Moment bounds for a linear trimer of face-sharing t₂g ions with 13 electrons

The cluster has nine orbitals and 13 electrons, with model parameters in eV:
- ions A and C: orbitals a, e and e′ at ε = 0, with a raised by 0.3; U = 3, J = 0.7
- ion B: orbitals a, e and e′ at ε = −2, with a raised by 0.3; U = 3, J = 0.7
Each atom has Σ εᵢnᵢ + U Σ nᵢ↑nᵢ↓, plus Kanamori's (U − 5J/2)nᵢnⱼ − 2J Sᵢ·Sⱼ + J(c†ᵢ↑c†ᵢ↓cⱼ↓cⱼ↑ + h.c.) for each pair of its orbitals. The hopping −t Σσ (c†ᵢσ cⱼσ + h.c.) has t = 1.4 for A(a)–B(a) and B(a)–C(a); t = −0.35 for A(e)–B(e), A(e′)–B(e′), B(e)–C(e) and B(e′)–C(e′).

E(S) is this finite model's lowest energy with total spin S, measured from 24.7 eV, the rounded minimum without hopping. Do high-degree operators on single atoms or bilinears between atoms give the better lower bound?

Bounds are rounded outwards (lower ones down, upper ones up). Gaps and percentages come from the printed numbers.

Writing n(s) for n electrons with spin s, the interacting atoms have these lowest energies at and near their fillings:
- A and C: 3(1/2) at 5.038; 3(3/2) at 3; 4(0) at 10.466; 4(1) at 9.2; 5(1/2) at 16.3
- B: 4(0) at 2.466; 4(1) at 1.2; 5(1/2) at 6.3; 6(0) at 12.6

Without hopping, a lowest state has 4(1) on A, 5(1/2) on B and 4(1) on C, at 9.2 + 6.3 + 9.2. With it, numerical eigenvectors give E(1/2) ≤ −2.6764, E(3/2) ≤ −2.6095 and E(5/2) ≤ −2.0434. For certified lower bounds we minimize ⟨H⟩ over symmetric moments that make ⟨X†Y⟩ positive semidefinite for X and Y in one list for the whole cluster, in a state annihilated by Σnᵢ − 13, by the total Sᶻ − S and S⁺, and by operators that lead to an impossible sector. The list always has 1, c, c† and the bilinears within each atom.

One route adds the bilinears between atoms, which gives the D, Q and G conditions. The other makes each interacting atom's density matrix positive, and adds the spin-½ parts of its cubic operators c†cc and quintic ones c†c†ccc, with adjoints, in which just one orbital, a hopping one, appears an odd number of times. For example, with A's orbitals numbered in order, the commutator of c₁↑ with that atom's energy is 0.3c₁↑ + 3n₁↓c₁↑ + 0.9n₂↑c₁↑ + 1.6n₂↓c₁↑ − 0.7S⁻₂c₁↓ + 0.7c†₁↓c₂↓c₂↑ + 0.9n₃↑c₁↑ + 1.6n₃↓c₁↑ − 0.7S⁻₃c₁↓ + 0.7c†₁↓c₃↓c₃↑. Sets that were too large or didn't converge for S = 1/2 are left out.

constraints | moments for each S | seconds | E(1/2) ≥ | E(3/2) ≥ | E(5/2) ≥ | gap/|E(1/2)|
atomic density matrices | 227, 227, 227 | 1.3 | −4.460 | −4.156 | −2.555 | 67%
those + cubic | 529, 529, 529 | 4.0 | −3.190 | −3.005 | −2.1236 | 19%
those + cubic + quintic | 3567, 3567, 3567 | 517 | −3.091 | −2.930 | −2.1085 | 15%
DQG | 391, 391, 391 | 2.0 | −2.862 | −2.7025 | −2.0558 | 6.9%
DQG + atomic density matrices | 467, 467, 467 | 5.7 | −2.847 | −2.6915 | −2.0558 | 6.4%

For the doublet, which hopping takes down to −2.68 eV, the atomic route leaves 2.2 times the gap that DQG does. The trial states put the quartet 66.9 meV above the doublet, but the best bracket on E(3/2) is 82 meV wide, so the table doesn't prove that order. These are some uncertified optimal moments for S = 1/2, each rounded on its own, where a hop is Σσ (c†c + h.c.).

mean of | first row | with cubic | DQG | last row | trial state, symmetrized
electrons in A(a) | 1.000 | 1.161 | 1.317 | 1.303 | 1.332
electrons in A(e) | 1.500 | 1.403 | 1.307 | 1.321 | 1.295
electrons in B(a) | 1.261 | 1.321 | 1.318 | 1.316 | 1.339
electrons in B(e) | 1.869 | 1.873 | 1.909 | 1.898 | 1.908
spin squared on A | 2.000 | 1.979 | 2.041 | 2.025 | 2.077
spin squared on B | 0.750 | 0.644 | 0.559 | 0.585 | 0.534
hop A(a)–B(a) | 1.365 | 1.188 | 1.167 | 1.163 | 1.165
hop A(e)–B(e) | −0.511 | −0.502 | −0.366 | −0.394 | −0.380
spin product of A and B | −0.352 | −0.298 | −0.257 | −0.260 | −0.210

Scaling every hopping changes the comparison as follows.

S | factor | E(S) ≤ | with cubic | gap | DQG | gap
1/2 | 0.25 | −0.2993 | −0.543 | 81% | −0.466 | 56%
1/2 | 0.5 | −0.9637 | −1.326 | 38% | −1.145 | 19%
1/2 | 2 | −6.8979 | −7.586 | 10% | −7.063 | 2.4%
1/2 | 4 | −16.5940 | −17.328 | 4.4% | −16.6939 | 0.60%
3/2 | 0.25 | −0.2909 | −0.485 | 67% | −0.442 | 52%
3/2 | 0.5 | −0.9275 | −1.229 | 33% | −1.065 | 15%
3/2 | 2 | −6.8136 | −7.171 | 5.2% | −6.8493 | 0.52%
3/2 | 4 | −16.1172 | −16.385 | 1.7% | −16.1374 | 0.13%
5/2 | 0.25 | −0.2711 | −0.2931 | 8.1% | −0.2728 | 0.63%
5/2 | 0.5 | −0.8141 | −0.8519 | 4.6% | −0.8190 | 0.60%
5/2 | 2 | −4.7350 | −4.864 | 2.7% | −4.7540 | 0.40%
5/2 | 4 | −10.4260 | −10.581 | 1.5% | −10.4420 | 0.15%